The 4fπ level of SiF²²⁺ at R = 1 bohr

An electron in ℝ³ has H = −½Δ − 14/r_A − 9/r_B in atomic units, with A and B fixed 1 apart. In ξ = r_A+r_B and η = r_B−r_A, 4fπ has axial angular momentum m = 1, no node in ξ and 2 nodes in η. We enclose the 4fπ eigenvalue E.

Bounds are rounded outwards (lower ones down, upper ones up). Gaps and percentages come from the printed numbers, unless stated otherwise.

At R = 0 the level is the 4f state of charge 23, at −529/32. 2pπ, 3dπ and 4fπ never cross, so at large R they end at −49/2 (n = 2 on A), −98/9 (n = 3 on A) and −81/8 (n = 2 on B), 4fπ with parabolic numbers n₁ = 0, n₂ = 0.

With E = −2p², 2r_Ar_B(H−E) splits into
X = −∂(ξ²−1)∂ + 1/(ξ²−1) + p²(ξ²−1) − 23ξ on ξ > 1 and Y = −∂(1−η²)∂ + 1/(1−η²) + p²(1−η²) − 5η on |η| < 1.
Let α be X's lowest eigenvalue, and β Y's third. Both grow with p, and they cancel at the p of 4fπ. So any p and λ with α ≥ λ ≥ −β prove E ≥ −2p², and the reverse inequalities prove the reverse.

For a lower bound take p = 3.07 and λ = −17.2, and put ν = 23/2p = 1150/307 and x = 6.14(ξ−1). Expand in Laguerre functions, f = √x e^(−x/2) Σ cₖLₖ⁽¹⁾(x), whose squared norms go as the binomials C(k+1,1). X is the diagonal 12.28(k+1) − ν(ν−1) − 23, plus D†D with D = x d/dx + x/2 − 843/307, minus 3.07/(x+12.28). D†D is a sum of squares that link neighbouring k. The last term is −1/4 plus more squares, since f²x/(x+12.28) is the minimum of (f−d)² + xd²/12.28 over a second series d with coefficients dₖ. Dropping the squares that reach k ≥ 2 can only lower X + 17.2. It leaves a diagonal tail ≥ 20.5 and this form, exact in the proof and rounded here:
−4.056c₀² + 16.45c₁² + (2.246c₀ + 2c₁)² + 0.25(c₀ − d₀)² + 0.5(c₁ − d₁)² + 0.04072(d₀ − d₁)².
Gaussian elimination, here and below on the exact form, gives the pivots 0.291 (d₀), 1.02 (c₀), 0.534 (d₁), 1.00 (c₁). Each negative one counts an eigenvalue under λ, and with no negative pivot, α ≥ −17.2.

On series Σ (2l+1)uₗPₗ⁽¹⁾(η) of associated Legendre functions, Y − 17.2 has the form Σ C(l+1,2)[(2l+1)(l²+l−22.2)uₗ² + 5(l+2)(uₗ−uₗ₊₁)² + 9.4249(l+2)(l+3)(uₗ−uₗ₊₂)²/(2l+3)]. Dropping the squares that reach l ≥ 7 leaves a tail ≥ 33.8 and this symmetric 6×6 band matrix:
l | diagonal | to l+1 | to l+2 | pivot
1 | −22.98 | −15 | −22.62 | −23.0
2 | −87.22 | −60 | −80.78 | −77.4
3 | −7.282 | −150 | −188.5 | 41.4
4 | 692.6 | −300 | −359.9 | 522
5 | 2300 | −525 | – | 312
6 | 6290 | – | – | 2479
With 2 negative pivots, β ≥ 17.2 and E ≥ −2(3.07)² ≥ −18.85.

For an upper bound keep every square, but set the coefficients with k ≥ 2 or l ≥ 7 to zero, which can only raise α and β. At p = 3.03, λ = −17.3 and ν = 1150/303, X + 17.3 gives
−4.440c₀² + 15.36c₁² + (2.295c₀ + 2c₁)² + 2(1.295c₁)² + 0.25(c₀ − d₀)² + 0.5(c₁ − d₁)² + 0.04125(d₀ − d₁)² + 0.1238d₁²,
which is about −1.1 at (d₀, c₀, d₁, c₁) = (4, 5, 0, −1), so α < −17.3. Y − 17.3 gives Σ C(l+1,2)[(2l+1)(l²+l−22.3)uₗ² + 5(l+2)(uₗ−uₗ₊₁)² + 9.1809(l+2)(l+3)(uₗ−uₗ₊₂)²/(2l+3)]:
l | diagonal | to l+1 | to l+2 | pivot
1 | −23.87 | −15 | −22.03 | −23.9
2 | −90.81 | −60 | −78.69 | −81.4
3 | −16.95 | −150 | −183.6 | 29.6
4 | 672.2 | −300 | −350.5 | 373
5 | 2872 | −525 | – | −711
6 | 8019 | – | – | 10535
With 3 negative pivots, β < 17.3 and E < −18.36.

Keeping N Laguerre and L Legendre terms, and tuning p, gives these bounds on E. The spreads are the distances between the two bounds on α, and on β, at the true p.
N | L | α spread | β spread | lower | upper | gap/(−E) | time
0 | 0 | – | – | −47.4 | none | – | 6 ms
2 | 4 | 0.1 | 3 | −22.6 | −18.1 | 24% | 8 ms
2 | 6 | 0.1 | 0.1 | −18.77 | −18.51 | 1.4% | 8 ms
3 | 8 | 8×10⁻⁵ | 0.0003 | −18.54734 | −18.54687 | 0.0025% | 8 ms
4 | 10 | 3×10⁻⁷ | 4×10⁻⁷ | −18.54691111 | −18.54691041 | 3.8×10⁻⁶% | 9 ms
The first row, with no squares, solves 4p + 11.5/p − 132.25/p² = 16.25. With long cuts but one whole group of squares omitted, the bound is −28.7 without p²(1−η²) (55% too low), −24.6 without 5(1−η) (33% too low), −22.3 without D†D (20% too low) and −18.596 without the differences of the dₖ (0.26% too low).

Uncertified, the eigenfunctions of X and Y for 4fπ have ⟨ξ⟩ = 1.484, ⟨ξ²⟩ = 2.306, ⟨η⟩ = −0.057 and ⟨η²⟩ = 0.443. So ⟨1/r_A⟩ = 2(1.484 − 0.057)/(2.306 − 0.443) = 1.53, ⟨1/r_B⟩ = 2(1.484 + 0.057)/(2.306 − 0.443) = 1.65. Their unrounded values give ⟨−½Δ⟩ = 17.8 and, by the virial theorem, dE/dR = 0.76.

Going through the components of 4f, cuts that reach a gap of 0.01% before rounding give:
level | ξ, η nodes | p | N | L | E
4fσ | 0, 3 | 3.5 | 3 | 9 | [−24.493, −24.491]
4fπ | 0, 2 | 3.0 | 3 | 8 | [−18.548, −18.546]
4fδ | 0, 1 | 2.7 | 3 | 7 | [−15.032, −15.031]
4fφ | 0, 0 | 2.5 | 3 | 5 | [−12.975, −12.974]
This proves 4fσ < 4fπ < 4fδ < 4fφ.